Exact dimer ground states of a spin-(½, ½, 1) chain with one dimer and a lone spin per cell

Each cell n ∈ ℤ has spins aₙ, bₙ and cₙ of lengths ½, ½ and 1 (ħ = 1), in that order. With Tₙ = aₙ + bₙ,

H = D + λV, D = Σₙ 0.5 Tₙ², V = Σₙ [aₙ·Tₙ₊₁ + bₙ·Tₙ₊₁ + cₙ·Tₙ].

Singlets on these dimers have energy 0. Bracket the range −λ₋ ≤ λ ≤ λ₊ in which no state is lower.

Bounds are rounded outwards (lower ones down, upper ones up), but values after ≈ are rounded to the nearest. Percentages come from the printed bounds.

If C is a spin, or a sum of spins, outside a dimer of total spin T, and has length at most ℓ, then −r T²/2 ≤ C·T ≤ ℓ T²/2, with r = 1 for ℓ = ½ and ℓ + 1 otherwise, the triplet being the worst case. H ≥ 0 as long as each dimer's term in D pays for its terms in λV.

For λ > 0, the terms of V, grouped by dimer, obey (aₙ₋₁ + bₙ₋₁ + cₙ)·Tₙ ≥ −3 Tₙ²/2, so λ₊ ≥ 1/3. H is also the sum of the translates of

0.1 T₁² + 0.35 T₂² + 0.05 T₃² + λ[0.5 a₁·T₂ + 0.5 a₂·T₃ + 0.5 b₁·T₂ + 0.5 b₂·T₃ + 0.1 c₁·T₁ + 0.9 c₂·T₂],

which on a₁…b₃ first turns negative at |λ| = 0.3722 for total spin 0, 0.3660 for 1, 0.3722 for 2 and 0.4012 for 3 (and no sooner for any other), so λ₊ ≥ 0.366.

Any state with ⟨λV⟩ < 0 wins once |λ| > ⟨D⟩/|⟨V⟩|. Trial states that gained little or nothing are left out. As a product state that repeats every two cells, couple c₁ + a₂ (spin 3/2) with b₁ to total spin 1, pointing down, so that ⟨b₁·c₁⟩ = −5/6, ⟨b₁·a₂⟩ = −5/12, ⟨cᶻ₁⟩ = −5/6, ⟨aᶻ₂⟩ = −5/12 and ⟨bᶻ₁⟩ = 1/4; likewise c₂ + a₃ with b₂, pointing up. Per cell this has ⟨D⟩ = 41/48 and ⟨V⟩ = −31/16, so λ₊ ≤ 41/93 ≈ 0.4409. The best state of a finite run, with singlets and unpolarized lone spins elsewhere, gives λ₊ ≤ 0.4306 on a₁…c₂ (total spin 0) and 0.4140 on a₁…c₃ (0). Matrix-product states of bond dimension χ give λ₊ ≤ 0.9991/2.5779 ≤ 0.3876 (χ = 4), 1.0000/2.6037 ≤ 0.3841 (χ = 8), 0.9999/2.6125 ≤ 0.3828 (χ = 16) and 1.0000/2.6155 ≤ 0.3824 (χ = 32). Sharing each term among its copies in a cluster, equally or optimally, gives these lower bounds on λ₊:

best cluster tried of each length | equal shares | optimized | short of 0.3824 by | time
a₁…b₂ | 0.2499 | 0.333 | 13% | 0.03 s
a₁…c₂ | 0.333 | 0.333 | 13% | 0.04 s
b₁…b₃ | 0.233 | 0.344 | 10% | 0.04 s
a₁…b₃ | 0.287 | 0.366 | 4.3% | 0.1 s
a₁…c₃ | 0.356 | 0.366 | 4.3% | 0.3 s
a₁…a₄ | 0.356 | 0.366 | 4.3% | 1 s
a₁…b₄ | 0.310 | 0.371 | 3.0% | 9 s

So 0.371 ≤ λ₊ ≤ 0.3824. The lower bound comes from the row a₁…b₄, and the upper from the state with χ = 32, by separate certificates that are not printed.

For λ < 0, the terms of −V, grouped by dimer, obey −(aₙ₋₁ + bₙ₋₁ + cₙ)·Tₙ ≥ −2 Tₙ²/2, so λ₋ ≥ 1/2.

As a product state that repeats every cell, point a₁, b₁, c₁ up. Per cell this has ⟨D⟩ = 1 and ⟨V⟩ = 2, so λ₋ ≤ 1/2. So λ₋ = 1/2 exactly.